Weighted clusters for the spin-1/2 Heisenberg model on a bond-depleted simple cubic lattice, J = (0.3, 0.2, 1)

Spins 1/2 sit on an infinite simple cubic lattice with 1/6 of its bonds removed. Its 3D cell has four sites (A1 to A4), and A3(1,0,0) is A3 shifted by (1,0,0) cells. Each cell's ten bonds form three symmetry classes:
class 1, J₁ = 0.3: A1–A3, A1–A3(1,0,0), A2–A4, A2–A4(1,0,0) (making chains)
class 2, J₂ = 0.2: A1–A4(0,0,1), A1–A4(1,0,1), A2–A3(0,1,0), A2–A3(1,1,0) (making chains)
class 3, J₃ = 1: A1–A2, A3–A4 (making dimers)
H = Σ J Sᵢ·Sⱼ counts each bond once, with ħ = 1. Bound the ground-state energy per site, e.

Bounds are rounded outwards (lower ones down, upper ones up). Unless stated otherwise, gaps and percentages come from the printed numbers.

Let c₁, c₂, c₃ be the means of ⟨S·S⟩ over each class. Then e = 0.3 c₁ + 0.2 c₂ + 0.5 c₃. Adding angular momenta shows c₁ + c₃ ≥ −1 on a two-arm star (A1, A2, A3) and c₂ + c₃ ≥ −1 on a two-arm star (A1, A2, A4(0,0,1)). Multiplying by 0.3 and 0.2 and summing gives e ≥ −0.5000.

Any state bounds e from above. These repeat a unit along the given cell vectors, perhaps with commuting or disjoint gates on top, so that interval arithmetic can evaluate them on the infinite lattice.
optimized unit | repeated by | e ≤
eight unentangled spins | (1,0,0) (0,1,1) (0,1,−1) | −0.25 + 10⁻⁶
eight spins with 20 commuting gates exp(−iθSᶻSᶻ), one a bond, in local axes | (1,0,0) (0,1,1) (0,1,−1) | −0.3767
one 16-site cluster | (1,1,−1) (1,−1,1) (0,1,1) | −0.3901
one 16-site cluster joined by four 4-site gates | (1,1,−1) (1,−1,1) (0,1,1) | −0.3932

For Anderson's cluster bound, spread one cell's total couplings, 1.2 for c₁, 0.8 for c₂ and 2 for c₃, over the matching terms in a cluster, to make an operator W. Averaged over its symmetry copies, ⟨W⟩ = 4e in the ground state, so e ≥ λ/4 for its lowest eigenvalue λ. The weights can be tuned, and other terms added with weights that cancel over equivalent places, since neither changes that average. These are six of 50 clusters tried with tuned weights, each the best trade-off of bound and simplicity in its size range, except IV, picked as a weaker contrast:
I, A1 with its five neighbours: A1, A2, A3, A3(1,0,0), A4(0,0,1), A4(1,0,1)
II, A1 with its five neighbours and two further sites: A1, A2, A3, A3(1,0,0), A4(0,0,1), A4(1,0,1), A4, A4(1,0,0)
III, A1 with its five neighbours and five further sites: A1, A2, A3, A3(1,0,0), A2(0,−1,0), A4(0,0,1), A4(1,0,1), A4, A4(1,0,0), A3(0,0,1), A3(1,0,1)
IV, a square with eight of its twelve neighbours: A1, A2, A4, A3, A1(−1,0,0), A2(−1,0,0), A3(1,0,0), A4(1,0,0), A1(0,0,−1), A2(0,−1,0), A3(0,1,0), A4(0,0,1)
V, A1 with its five neighbours and seven further sites: A1, A2, A3, A3(1,0,0), A2(0,−1,0), A4(0,0,1), A4(1,0,1), A1(1,0,0), A1(−1,0,0), A4, A4(1,0,0), A3(0,0,1), A3(1,0,1)
VI, a hexagon with six of its 16 neighbours and four further sites: A1, A2, A3(0,1,0), A2(−1,0,0), A1(−1,0,0), A4(0,0,1), A3, A4, A3(1,0,0), A3(−1,0,0), A4(1,0,0), A4(−1,0,0), A1(0,0,−1), A2(0,−1,0), A1(−1,0,−1), A2(−1,−1,0)

The table has certified lower bounds on e, with the number of free weights in brackets. The gap is from a row's best bound to the best trial state's energy, relative to that energy's magnitude, 0.3932.
cluster | sites | bonds by class | equal weights | tuned weights | added pair terms | added four-site terms | gap | seconds
I | 6 | 2+2+1 | −0.4242 | none free | −0.4242 (1) | none free | 7.9% | <0.1
II | 8 | 4+2+3 | −0.4375 | −0.4154 (2) | −0.4134 (5) | −0.4134 (13) | 5.1% | 0.1
III | 11 | 4+4+5 | −0.4454 | −0.4126 (4) | −0.4111 (13) | −0.4111 (48) | 4.6% | 2
IV | 12 | 6+8+4 | −0.4223 | −0.4178 (3) | −0.4171 (5) | −0.4164 (53) | 5.9% | 2
V | 13 | 6+6+5 | −0.4278 | −0.4104 (6) | −0.4081 (20) | not run | 3.8% | 2
VI | 16 | 8+12+5 | −0.4183 | −0.4114 (5) | −0.4079 (16) | not run | 3.7% | 22
On VI, tuned weights close 27% of the gap from −0.4183 and added pair terms 14%. The 11 sites of III beat the 12 of IV by 0.0053.

Number the sites of V from 1 to 13. Each row's terms share its weight evenly.
for | terms | equal weight | mean in a ground state of that W | tuned weight
c₁ | 1–3, 1–4 | 0.4 | −0.234 | 0.92
c₁ | 2–10, 2–11 | 0.4 | −0.265 | 0.15
c₁ | 3–9, 4–8 | 0.4 | −0.283 | 0.13
c₂ | 1–6, 1–7 | 4/15 | −0.097 | 0.71
c₂ | 3–5, 4–5 | 4/15 | −0.220 | 0.08
c₂ | 6–9, 7–8 | 4/15 | −0.161 | 0.01
c₃ | 1–2 | 0.4 | −0.585 | 1.39
c₃ | 3–10, 4–11 | 0.8 | −0.584 | 0.48
c₃ | 6–12, 7–13 | 0.8 | −0.712 | 0.13
Equal weights let c₃ be −0.712 on 6–12 but −0.584 on the equivalent 3–10. Tuning gives these two terms the weights 0.065 and 0.24, and both means become −0.658 in a mixture of the tuned W's lowest states. For total Sᶻ = 1/2, 3/2, 5/2, 7/2, 9/2, W's lowest levels are −1.6415, −1.6415, −1.5798, −1.5060, −1.2759, and no other sector goes below the least of them. With these rounded weights, interval Cholesky factorization proves W ≥ −1.6416, so e ≥ −0.4104.

That optimum still tells apart operators that the lattice makes equivalent. Added terms equalize the sets (a), (b) and (c) in turn, each the best of up to four tried, using eight of the 14 further free weights.
set | added terms | mean just before its turn | weight
(a) | S·S on 3–7, 4–6 | 0.113 | −0.02
(a) | S·S on 5–8, 5–9 | 0.248 | 0.02
(b) | S·S on 1–8, 1–9 | 0.073 | −0.1
(b) | S·S on 3–4 | 0.093 | −0.02
(b) | S·S on 6–7 | 0.129 | 0.02
(b) | S·S on 10–11 | 0.096 | 0.07
(b) | S·S on 12–13 | 0.129 | 0.03
(c) | S·S on 1–12, 1–13 | 0.116 | −0.57
(c) | S·S on 2–6, 2–7 | 0.123 | 0.48
(c) | S·S on 5–10, 5–11 | 0.122 | 0.03
(c) | S·S on 8–13, 9–12 | 0.135 | 0.06
The nine earlier weights are now 0.93, 0.13, 0.14, 0.63, 0.14, 0.03, 1.43, 0.52, 0.05. With this rounding, W ≥ −1.6344, so e ≥ −0.4086, a gain of 0.0018. With unrounded weights, the three steps bring 43.1%, 26.5% and 30.4% of the gain. The table's −0.4081 comes from a separate certificate, with all 20 free weights tuned to seven decimals.

The best lower bound is the table's entry for VI with added pair terms, whose certificate isn't printed. So −0.4079 ≤ e ≤ −0.3932, which is 0.1432 to 0.1579 below the unentangled state's −0.25. Quantum Monte Carlo on 1152 sites at temperature 1/40 gives an uncertified −0.3986 ± 0.0001, 63% of the way from the lower bound to the upper.
uncertified mean | optimum of cluster VI | best trial state | difference × coefficient in e
c₁ | −0.1604 | −0.1214 | 0.0117
c₂ | −0.1342 | −0.0180 | 0.0232
c₃ | −0.6658 | −0.7064 | −0.0203
The last column adds up to 0.0146, which differs from cluster VI's gap of 0.0147 owing to rounding.

Retuning cluster V, without added terms, at other values of J₁ gives these bounds, beside its uncertified means:
J₁ | e ≥ | c₁ | c₂ | c₃
−0.3 | −0.4049 | 0.12 | −0.14 | −0.68
−0.1 | −0.3864 | 0.06 | −0.10 | −0.72
0.1 | −0.3867 | −0.06 | −0.10 | −0.72
0.5 | −0.4555 | −0.27 | −0.19 | −0.56
0.7 | −0.5168 | −0.34 | −0.21 | −0.48
1.1 | −0.6649 | −0.40 | −0.22 | −0.37
Used as a trial state at another J₁, the original ground state has energy e + (c₁)(J₁ − 0.3), which can't be below that row's bound. Since e ≤ −0.3932, J₁ = 0.7 gives c₁ ≥ (−0.5168 + 0.3932)/0.4 ≥ −0.309 and J₁ = 0.1 gives c₁ ≤ (−0.3867 + 0.3932)/(−0.2) ≤ −0.032.